The saturation field of the spin-½ Heisenberg cross-coupled ladder with ring exchange

Each cell n ∈ ℤ has spins aₙ and bₙ of length ½ (ħ = 1), and

H = H₀ − h Sᶻ_total, with H₀ = Σₙ [aₙ·aₙ₊₁ + bₙ·bₙ₊₁ + 0.75 aₙ·bₙ − 1.5 (aₙ·bₙ₊₁ + bₙ·aₙ₊₁) − 0.2 R(aₙ, bₙ, bₙ₊₁, aₙ₊₁)],

where R is the cyclic permutation of four spins plus its inverse. Bracket h_sat, the least h at which the polarized state is a ground state.

Bounds and percentage ranges are rounded outwards (lower ends down, upper ends up). Excesses come from the printed numbers.

The polarized state has ⟨H₀⟩ = 2 × 1/4 + 0.75 × 1/4 − 2 × 1.5 × 1/4 − 0.2 × 2 = −0.4625 per cell. A magnon (one spin lowered by a step) of momentum k costs an eigenvalue of h + T, where the Hermitian matrix T has

T_aa = 0.925 + 0.6 cos k, T_bb = 0.925 + 0.6 cos k, T_ab = −0.025 − 1.5 cos k.

With u = cos k, det(h + T) = (h − 0.9u + 0.9)(h + 2.1u + 0.95). This is h(h + 3.05) at k = 0 and (h + 1.8)(h − 1.15) at k = π. Over all k, the largest root in h occurs at k = π. Below it a magnon lowers the energy, so h_sat ≥ h₁ = 1.15, where det(h + T) = −1.89(u + 1)(u − 41/18).

N magnons that change H₀ by E prove h_sat ≥ −E/N. Each row below limits the span from the first magnon to the last, in sites ordered a₁, b₁, a₂, …, which cramps the larger N.

N | greatest span | states | momentum | mean span | h_sat ≥ | above h₁?
2 | 48 | 96 | 0 | 2.9 | 1.3704 | yes
3 | 24 | 552 | π | 6.7 | 1.3934 | yes
4 | 16 | 1120 | 0 | 8.7 | 1.4143 | yes
5 | 12 | 990 | π | 9.1 | 1.3359 | yes
6 | 12 | 1584 | 0 | 10.2 | 1.2531 | yes

The four magnons favour a₁b₂a₃b₄ (2.8%), b₁a₂b₃a₄ (2.8%) and a₁b₂b₄a₅ (1.2%), with the rest spread over other configurations. A matrix-product state of bond dimension 16 has ⟨H₀⟩ ≤ −1.49857 and ⟨Sᶻ⟩ ≥ 0.31527 per cell, which gives h_sat ≥ (−0.4625 + 1.49857)/(1 − 0.31527) ≥ 1.5131.

From above, H is the sum of the translates of

K = a₁·a₂ + b₁·b₂ + (3/8) (a₁·b₁ + a₂·b₂) − (3/2) (a₁·b₂ + b₁·a₂) − (1/5) R(a₁, b₁, b₂, a₂) − h[(1/2) (aᶻ₁ + aᶻ₂ + bᶻ₁ + bᶻ₂)],

whose polarized state lies below all its states with 1, 2, 3 and 4 magnons beyond h ≈ 1.150, 2.119, 0.383 and 0.000, so h_sat ≤ 2.119. Longer runs of sites, and added terms that cancel between translates, give these upper bounds:

best cluster tried of each length | equal shares | best terms added | excess over 1.5131 | time
a₁…b₂ | 2.119 | 2.119 | 40% | 0.03 s
a₁…a₃ | 2.172 | 1.772 | 17% | 0.04 s
b₁…a₄ | 2.377 | 1.641 | 8.5% | 0.06 s
a₁…a₄ | 1.842 | 1.589 | 5.0% | 0.09 s
a₁…b₄ | 1.646 | 1.566 | 3.5% | 0.2 s
a₁…a₅ | 1.717 | 1.547 | 2.2% | 2 s

So 1.5131 ≤ h_sat ≤ 1.547, which exceeds h₁ by 31.5 to 34.6%. The lower bound comes from the matrix-product state, and the upper from the row a₁…a₅, by separate certificates that are not printed.